Two-electron density-matrix bounds for CNCHS with C1–S at 3.2 Å, (8e, 8o)

The model geometry is planar Cs, with these bond lengths in Å: C1–S 1.61; C1–N 1.36; C2–N 1.18; C1–H 1.10. Angles: C1–N–C2 180°, S–C1–N 125°, H–C1–N 112°. From there C1–S is set to 3.2 Å, the pieces moving rigidly. H is the Coulomb Hamiltonian of 8 electrons in the 8 natural orbitals of a ¹A′ CASSCF/cc-pVDZ solution, with 14 inner orbitals (12 a′, 2 a″) kept full. This finite model is defined by its integrals in double precision, and its lower bounds say nothing about the continuum.

Orbitals (Cs labels; main atomic weights):
1 (a′): σ(C1–N); N 2p 39%, C1 2s 28%, N 2s 15%
2 (a′): σ(C1–H); C1 2p 39%, H 1s 38%
3 (a′): σ(C1–S); S 3p 51%, C1 2p 33%
4 (a″): π(C1–S); S 3p 52%, C1 2p 43%
5 (a″): π*(C1–S); S 3p 48%, C1 2p 46%
6 (a′): σ*(C1–S); S 3p 49%, C1 2p 32%
7 (a′): σ*(C1–H); H 1s 54%, C1 2p 26%
8 (a′): σ*(C1–N); C1 2p 45%, N 2s 20%, N 2p 19%

The determinant Φ with occupations |22220000⟩ lies at −527.8311 hartree. E is H's lowest singlet eigenvalue, in millihartree (mEh) from there, and −E will be called the correlation energy. How closely does each positivity condition bound E, and what does it forbid?

Energy bounds are rounded outwards (lower ones down, upper ones up). The gaps and percentages that follow come from the printed numbers, and are rounded down where marked ≥.

⟨H⟩ is linear in the one- and two-electron density matrices (the moments), so its minimum under conditions that every state obeys is a lower bound, here certified in interval arithmetic. The minimizing moments are called the optimum. With annihilators a, occupations n = a†a and their total N, ⟨B†B⟩ ≥ 0 for any linear combination B of monomials aa (D), a†a† (Q) or a†a (G). For aaa (T1) or a†aa (T2), the three-electron terms cancel in ⟨B†B + BB†⟩ ≥ 0. The moments are spin-invariant, and obey the sum rules ⟨X(N − 8)⟩ = ⟨XS_z⟩ = 0 for X = 1 or a†a. So the 8 electrons form 10 singlet and 18 triplet pairs, as do the 8 holes. The 616 distinct moments fill blocks of these sizes.
operators | A′ | A″
D, Q, spin 0 | 24 | 12
D, Q, spin 1 | 16 | 12
G, spin 0 | 40 | 24
G, spin 1 | 40 | 24
T1, spin 1/2 | 94 | 74
T1, spin 3/2 | 26 | 30
T2, spin 1/2 | 288 | 224
T2, spin 3/2 | 120 | 104

H couples Φ by V = 173 mEh to a function with occupations |22202000⟩ that lies Δ = 41 above it, so those two alone reach about Δ/2 − √(V² + Δ²/4) = −154. Full CI (924 ¹A′ functions) gives a state Ψ with the leading weights |22220000⟩ 0.316, |22202000⟩ 0.237, |22111100⟩ 0.197, |22020200⟩ 0.122, |22002200⟩ 0.108, |20220020⟩ 0.0020 and occupations 1.987, 1.979, 1.329, 1.094, 0.906, 0.671, 0.020, 0.014. With such a weight, Φ may lie well above the Hartree–Fock determinant, which would make relative gaps look smaller. Ψ proves E ≤ −332.046 and is numerically exact, so a lower bound's gap to that is its own slack. Among cheaper upper bounds, CISD (87 functions) gives −261, CISDT (299 functions) gives −265 and CISDTQ (625 functions) gives −327.7.

In the ladder, Pauli caps each spin orbital at one electron. An eigenvalue is the least value of a condition's mean square over B with coefficients of norm 1, and the last column has those below −10⁻⁵ of the next two conditions, at each optimum.
conditions | E ≥ | gap | gap over −E | seconds | eigenvalues
D | −4125 | 3792.954 | 1142% | 0.09 | Q −3.0, G −12
D+Pauli | −3314 | 2981.954 | 898% | 0.09 | Q −1.0, G −6.0
DQ | −1139 | 806.954 | 243% | 0.1 | G −1.9, T1 −0.50
DG | −355.8 | 23.754 | 7.2% | 0.2 | Q −0.082, T1 −0.085
DQG | −347.68 | 15.634 | 4.7% | 0.2 | T1 −0.047, T2 −0.085
DQG+T1 | −336.35 | 4.304 | 1.3% | 0.5 | T2 −0.0037
DQG+T2 | −332.546 | 0.500 | 0.15% | 3.4 | T1 −0.00019
DQG+T1+T2 | −332.535 | 0.489 | 0.15% | 3.9 | –

D alone lets orbital 1 [σ(C1–N)] hold 3.73 electrons, and Pauli closes 21% of the D gap.

The D+Pauli optimum violates Q, for example on orbital 1 [σ(C1–N)]. For B = a†₁↑a†₁↓, B†B = (1−n₁↑)(1−n₁↓) = 1 − n₁↑ − n₁↓ + n₁↑n₁↓ has the mean 0.004 in Ψ, but −0.923 in that optimum. In all, Q closes 73% of the D+Pauli gap. Imposing this inequality alone gives E ≥ −2987, or 15% of the gain from Q.

The DQ optimum violates G, for example on orbitals 3 [σ(C1–S)], 4 [π(C1–S)], 5 [π*(C1–S)] and 6 [σ*(C1–S)]. Take B₁ = a†₆↓a₅↓ and B₂ = a†₃↑a₄↑.
rounded mean of | Ψ | DQ
B₁†B₁ = n₅↓(1−n₆↓) = n₅↓ − n₅↓n₆↓ | 0.329 | 0.177
B₂†B₂ = (1−n₃↑)n₄↑ = n₄↑ − n₃↑n₄↑ | 0.211 | 0.174
B₁†B₂ = a†₅↓a₆↓a†₃↑a₄↑ = a†₃↑a†₅↓a₆↓a₄↑ | 0.218 | 0.539
In the last column the cross term's size exceeds the Cauchy–Schwarz limit √(0.177×0.174) = 0.175. For B = B₁ − B₂, ⟨B†B⟩ = 0.177 + 0.174 − 2×0.539 = −0.727, against 0.104 in Ψ. In all, G closes 98% of the DQ gap. Imposing this 2×2 block alone gains next to nothing. All of G on these 4 orbitals gives E ≥ −994, or 18% of the gain from G.

The DG optimum violates Q, for example on orbitals 3 [σ(C1–S)] and 6 [σ*(C1–S)]. Take B₁ = a†₆↑a†₆↓ and B₂ = a†₃↑a†₃↓.
rounded mean of | Ψ | DG
B₁†B₁ = (1−n₆↑)(1−n₆↓) = 1 − n₆↑ − n₆↓ + n₆↑n₆↓ | 0.563 | 0.656
B₂†B₂ = (1−n₃↑)(1−n₃↓) = 1 − n₃↑ − n₃↓ + n₃↑n₃↓ | 0.234 | 0.215
B₁†B₂ = a₆↓a₆↑a†₃↑a†₃↓ = a†₃↑a†₃↓a₆↓a₆↑ | −0.362 | −0.417
In the last column the cross term's size exceeds the Cauchy–Schwarz limit √(0.656×0.215) = 0.376. For B = B₁ + 2B₂, ⟨B†B⟩ = 0.656 + 4×0.215 − 4×0.417 = −0.152, against 0.051 in Ψ. In all, Q closes 34% of the DG gap. Imposing this 2×2 block alone gives E ≥ −355.4, or 4.9% of the gain from Q. All of Q on these 2 orbitals gives E ≥ −355.4, or 4.9% of that gain.

The DQG optimum violates T1, for example on orbitals 3 [σ(C1–S)], 4 [π(C1–S)], 5 [π*(C1–S)] and 6 [σ*(C1–S)]. Take B₁ = a₅↑a₃↓a₃↑ and B₂ = a₆↑a₄↓a₃↑ (braces are anticommutators).
rounded mean of | Ψ | DQG
{B₁†, B₁} = n₃↑n₃↓n₅↑ + (1−n₃↑)(1−n₃↓)(1−n₅↑) = 1 − n₃↑ − n₃↓ − n₅↑ + n₃↑n₃↓ + n₃↑n₅↑ + n₃↓n₅↑ | 0.366 | 0.440
{B₂†, B₂} = n₃↑n₄↓n₆↑ + (1−n₃↑)(1−n₄↓)(1−n₆↑) | 0.134 | 0.030
{B₁†, B₂} = [n₃↑ + (1−n₃↑)]a†₃↓a†₅↑a₆↑a₄↓ = a†₃↓a†₅↑a₆↑a₄↓ | 0.218 | 0.165
In the last column the cross term's size exceeds the Cauchy–Schwarz limit √(0.440×0.030) = 0.115. For B = B₁ − 2B₂, ⟨B†B + BB†⟩ = 0.440 + 4×0.030 − 4×0.165 = −0.100, against 0.030 in Ψ. In all, T1 closes 72% of the DQG gap. Imposing this 2×2 block alone gives E ≥ −347.41, or 2.4% of the gain from T1. All of T1 on these 4 orbitals gives E ≥ −346.07, or 14% of that gain.

The DQG optimum violates T2, for example on orbitals 3 [σ(C1–S)], 4 [π(C1–S)], 5 [π*(C1–S)] and 6 [σ*(C1–S)]. Take B₁ = a†₅↓a₆↑a₄↑ and B₂ = a†₆↓a₆↑a₃↑.
rounded mean of | Ψ | DQG
{B₁†, B₁} = n₄↑(1−n₅↓)n₆↑ + (1−n₄↑)n₅↓(1−n₆↑) = n₅↓ − n₄↑n₅↓ + n₄↑n₆↑ − n₅↓n₆↑ | 0.367 | 0.435
{B₂†, B₂} = n₃↑n₆↑(1−n₆↓) + (1−n₃↑)(1−n₆↑)n₆↓ | 0.134 | 0.028
{B₁†, B₂} = −[n₆↑ + (1−n₆↑)]a†₄↑a†₆↓a₅↓a₃↑ = −a†₄↑a†₆↓a₅↓a₃↑ | −0.218 | −0.165
In the last column the cross term's size exceeds the Cauchy–Schwarz limit √(0.435×0.028) = 0.110. For B = B₁ + 2B₂, ⟨B†B + BB†⟩ = 0.435 + 4×0.028 − 4×0.165 = −0.113, against 0.031 in Ψ. In all, T2 closes 97% of the DQG gap. Imposing this 2×2 block alone gives E ≥ −347.45, or 1.5% of the gain from T2. All of T2 on these 4 orbitals gives E ≥ −345.92, or 12% of that gain.

The DQG+T1 optimum violates T2, for example on orbitals 3 [σ(C1–S)], 4 [π(C1–S)], 5 [π*(C1–S)] and 6 [σ*(C1–S)]. Take B₁ = a†₆↓a₄↑a₃↑, B₂ = a†₆↓a₆↑a₄↑, B₃ = a†₃↓a₅↑a₃↑ and B₄ = a†₃↓a₄↑a₃↑, with {B₂†, B₃} = 0.
rounded mean of | Ψ | DQG+T1
{B₁†, B₁} = n₃↑n₄↑(1−n₆↓) + (1−n₃↑)(1−n₄↑)n₆↓ = n₆↓ + n₃↑n₄↑ − n₃↑n₆↓ − n₄↑n₆↓ | 0.431198 | 0.478068
{B₂†, B₂} = n₄↑n₆↑(1−n₆↓) + (1−n₄↑)(1−n₆↑)n₆↓ | 0.040317 | 0.045171
{B₃†, B₃} = n₃↑(1−n₃↓)n₅↑ + (1−n₃↑)n₃↓(1−n₅↑) | 0.040154 | 0.044256
{B₄†, B₄} = n₃↑(1−n₃↓)n₄↑ + (1−n₃↑)n₃↓(1−n₄↑) | 0.028981 | 0.016315
{B₁†, B₂} = −[n₄↑(1−n₆↓) − (1−n₄↑)n₆↓]a†₃↑a₆↑ = −(n₄↑ − n₆↓)a†₃↑a₆↑ | −0.001828 | 0.002589
{B₁†, B₃} = [n₃↑ + (1−n₃↑)]a†₃↓a†₄↑a₆↓a₅↑ = a†₃↓a†₄↑a₆↓a₅↑ | −0.125507 | −0.140068
{B₁†, B₄} = −[n₃↑n₄↑ − (1−n₃↑)(1−n₄↑)]a†₃↓a₆↓ = (1 − n₃↑ − n₄↑)a†₃↓a₆↓ | 0.001788 | 0.001548
{B₂†, B₄} = −[n₄↑ + (1−n₄↑)]a†₃↓a†₆↑a₆↓a₃↑ = −a†₃↓a†₆↑a₆↓a₃↑ | −0.032926 | −0.025874
{B₃†, B₄} = [n₃↑(1−n₃↓) − (1−n₃↑)n₃↓]a†₅↑a₄↑ = (n₃↑ − n₃↓)a†₅↑a₄↑ | 0.000518 | 0.001299
For B = 6B₁ − 17B₂ + 20B₃ − 29B₄, the last column gives ⟨B†B + BB†⟩ = 36×0.478068 + 289×0.045171 + 400×0.044256 + 841×0.016315 − 204×0.002589 − 240×0.140068 − 348×0.001548 − 986×0.025874 − 1160×0.001299 = −0.013602, against 4.172454 in Ψ. In all, T2 closes 89% of the DQG+T1 gap. Imposing this 4×4 block alone gains next to nothing. All of T2 on these 4 orbitals gives E ≥ −336.30, or 1.3% of the gain from T2.

The optima's moments, here and above, are uncertified. In this selection, n with no arrow counts both spins, and S is an orbital's spin.
rounded mean of | Ψ | DQG+T1+T2 | DQG+T1 | DQG | DQ
n₁ | 1.987 | 1.987 | 1.985 | 1.980 | 1.787
n₂ | 1.979 | 1.978 | 1.974 | 1.971 | 1.648
n₃ | 1.329 | 1.334 | 1.349 | 1.389 | 1.007
n₄ | 1.094 | 1.107 | 1.127 | 1.130 | 1.005
n₅ | 0.906 | 0.891 | 0.872 | 0.857 | 0.994
n₆ | 0.671 | 0.668 | 0.657 | 0.628 | 0.995
n₇ | 0.020 | 0.020 | 0.021 | 0.026 | 0.352
n₈ | 0.014 | 0.014 | 0.015 | 0.019 | 0.212
a†₅↑a†₅↓a₄↓a₄↑ | −0.395 | −0.394 | −0.405 | −0.454 | −0.103
a†₆↑a†₆↓a₃↓a₃↑ | −0.362 | −0.362 | −0.373 | −0.429 | 0.011
a†₇↑a†₇↓a₂↓a₂↑ | −0.078 | −0.079 | −0.080 | −0.087 | −0.111
S₃·S₄ | −0.108 | −0.112 | −0.104 | −0.042 | 0.221
S₃·S₅ | −0.092 | −0.085 | −0.062 | −0.008 | −0.821

So −332.535 ≤ E ≤ −332.046. CISD provably holds at least 261/347.68 ≥ 75.0% of the correlation energy by DQG, and 261/332.535 ≥ 78.4% by DQG+T1+T2.